Bounds on the spin states of a dimer of corner-sharing t₂g ions with seven electrons

The cluster has six orbitals and seven electrons, with model parameters in eV:
- ion A: orbitals xz, yz and xy at ε = 0, with yz and xy raised by 0.5; U = 2, J = 0.3
- ion B: orbitals xz, yz and xy at ε = −1, with yz and xy raised by 0.5; U = 2, J = 0.3
Each atom has Σ εᵢnᵢ + U Σ nᵢ↑nᵢ↓, plus Kanamori's (U − 5J/2)nᵢnⱼ − 2J Sᵢ·Sⱼ + J(c†ᵢ↑c†ᵢ↓cⱼ↓cⱼ↑ + h.c.) for each pair of its orbitals. The hopping −t Σσ (c†ᵢσ cⱼσ + h.c.) has t = 0.3 for A(xz)–B(xz) and A(yz)–B(yz).

E(S) is this finite model's lowest energy with total spin S, measured from 9.4 eV, the rounded minimum without hopping. Which spin is lowest, and how much of the Hilbert space does a proof need?

Bounds are rounded outwards (lower ones down, upper ones up, after a tiny safety margin that can shift even round values). Unless stated otherwise, differences and percentages come from the printed numbers.

Write n(s) for an atom with n electrons and spin s. The atomic multiplets used below are
- A: 2(1) at 1.6; 2(0) at 2.2; 3(3/2) at 4.3; 3(1/2) at 4.917 and 5.2; 4(1) at 9.1 and 9.6; 4(0) at 9.7
- B: 3(3/2) at 1.3; 3(1/2) at 1.917, 2.2 and 3.083; 4(1) at 5.1 and 5.6; 4(0) at 5.7 and 6.2; 5(1/2) at 10.5

Sort the states of spin S into classes by the multiplet on each atom. If a state's parts have lengths xₖ, then ⟨H⟩ ≥ Σ fₖxₖ² − 2Σ τₖₗxₖxₗ, where fₖ is class k's atomic energy and τₖₗ, for l < k, is the norm of the hopping between two classes. So this comparison matrix's lowest eigenvalue bounds E(S) from below. H also conserves the parity of the electron count in each of {A(xz), B(xz)}, {A(yz), B(yz)}, A(xy) and B(xy), so each parity sector can have its own matrix, and E(S) is at least the least of their bounds. Numerically a lowest state lies in (odd, even, odd, odd) for S = 1/2, 3/2 and 5/2. There the matrix has 18 classes for S = 1/2, 12 classes for S = 3/2 and two classes for S = 5/2, of which the table lists the main ones.

class | A B | f | τ to earlier rows, S = 1/2 | τ to earlier rows, S = 3/2 | τ to earlier rows, S = 5/2 | x² at the bound, S = 1/2 | true weight
1 | 3(3/2) 4(1) | 0 | – | – | – | 0.880 | 0.921
2 | 3(3/2) 4(0) | 0.6 | no such state | – | no such state | – | –
3 | 3(1/2) 4(1) | 0.9 | – | – | no such state | 0.012 | 0.002
4 | 4(1) 3(3/2) | 1 | 0.100 to 1, 0.283 to 3 | 0.200 to 1, 0.224 to 3 | 0.300 to 1 | 0.019 | 0.012
5 | 3(1/2) 4(1) | 1.117 | 0.334 to 4 | 0.264 to 4 | no such state | 0.006 | 0.003
6 | 3(1/2) 4(0) | 1.5 | – | no such state | no such state | 0.006 | 0.001
7 | 4(0) 3(3/2) | 1.6 | no such state | 0.300 to 3, 0.204 to 5 | no such state | – | –
8 | 3(1/2) 4(0) | 1.717 | – | no such state | no such state | 0.003 | 0.002
9 | 4(1) 3(1/2) | 1.9 | 0.283 to 1, 0.100 to 3, 0.118 to 5, 0.300 to 6, 0.354 to 8 | 0.224 to 1, 0.300 to 2, 0.200 to 3, 0.236 to 5 | no such state | 0.027 | 0.020
10 | 4(1) 3(1/2) | 2.117 | 0.334 to 1, 0.118 to 3, 0.0107 to 5, 0.204 to 6, 0.0185 to 8 | 0.264 to 1, 0.204 to 2, 0.236 to 3, 0.0214 to 5 | no such state | 0.024 | 0.022
11 | 4(0) 3(1/2) | 2.5 | 0.300 to 3, 0.204 to 5, 0.300 to 6, 0.204 to 8 | no such state | no such state | 0.001 | 0.0001
12 | 2(1) 5(1/2) | 2.7 | 0.346 to 1, 0.122 to 3, 0.145 to 5, 0.212 to 6, 0.250 to 8 | 0.274 to 1, 0.212 to 2, 0.245 to 3, 0.289 to 5 | no such state | 0.018 | 0.016
13 | 4(1) 3(1/2) | 3.283 | 0.0925 to 1, 0.0327 to 3, 0.0386 to 5, 0.0566 to 6, 0.0668 to 8 | 0.0731 to 1, 0.0566 to 2, 0.0654 to 3, 0.0772 to 5 | no such state | 0.001 | 0.0008
14 | 2(0) 5(1/2) | 3.3 | 0.367 to 3, 0.250 to 5, 0.212 to 6, 0.145 to 8 | no such state | no such state | 0.0006 | 0.00002
the rest | … | … | … | … | … | 0.002 | 0.0005

With their entries unrounded, the whole matrices' lowest eigenvalues are at least −0.1713, −0.1626 and −0.0831. Next, keep all states below a cut in f. Alone they give an upper bound. Keeping their coupling to the rest, whose own block is replaced by floors from its comparison matrix, gives a lower bound. For S = 1/2 the cuts keep 8, 115, 183 and 207 of 210 states. The last row is a verified diagonalization, and the others took 0.7 s in all.

method | E(1/2) | E(3/2) | E(5/2)
classes by charge alone | ≥ −0.541 | ≥ −0.362 | ≥ −0.084
classes by multiplet | ≥ −0.184 | ≥ −0.170 | ≥ −0.084
classes by multiplet and parity | ≥ −0.172 | ≥ −0.163 | ≥ −0.084
cut at 1 eV | [−0.172, 0.001] | [−0.163, 0.001] | [−0.084, 0.001]
cut at 3 eV | [−0.154, −0.148] | [−0.138, −0.133] | [−0.084, −0.083]
cut at 6 eV | [−0.154, −0.152] | [−0.138, −0.137] | [−0.084, −0.083]
cut at 10 eV | [−0.154, −0.153] | [−0.138, −0.137] | [−0.084, −0.083]
all states | [−0.1536, −0.1535] | [−0.1377, −0.1376] | [−0.0831, −0.0830]

For S = 1/2 the multiplet bound in the sector shown misses the last row's upper end by 0.0178 eV, or 12% of |E(1/2)|, which measures the gain from hopping. Making the true state's couplings between classes all negative accounts for 23% of the unrounded slack; that part is interference around loops of classes. The ground state is a doublet, and the quartet is 15.8 to 16.0 meV higher. Given its upper bound, the rows down to the cut at 3 eV already exclude the other spins shown. Successive intervals from S = 1/2 are in the ratio 1 : 3.43, where a Heisenberg coupling gives 1 : 5/3 and pure double exchange gives equal ones.

With every hopping scaled, the bound by multiplet and parity and a numerical eigenvector give these brackets.

factor | E(1/2) | E(3/2) | E(5/2) | width/|E(1/2)|
0.25 | [−0.00956, −0.00949] | [−0.00818, −0.00807] | [−0.00560, −0.00559] | 0.74%
0.5 | [−0.03900, −0.03809] | [−0.0343, −0.0327] | [−0.02202, −0.02201] | 2.4%
1.5 | [−0.448, −0.346] | [−0.429, −0.329] | [−0.17269, −0.17268] | 29%
2 | [−0.882, −0.608] | [−0.804, −0.604] | [−0.28103, −0.28102] | 45%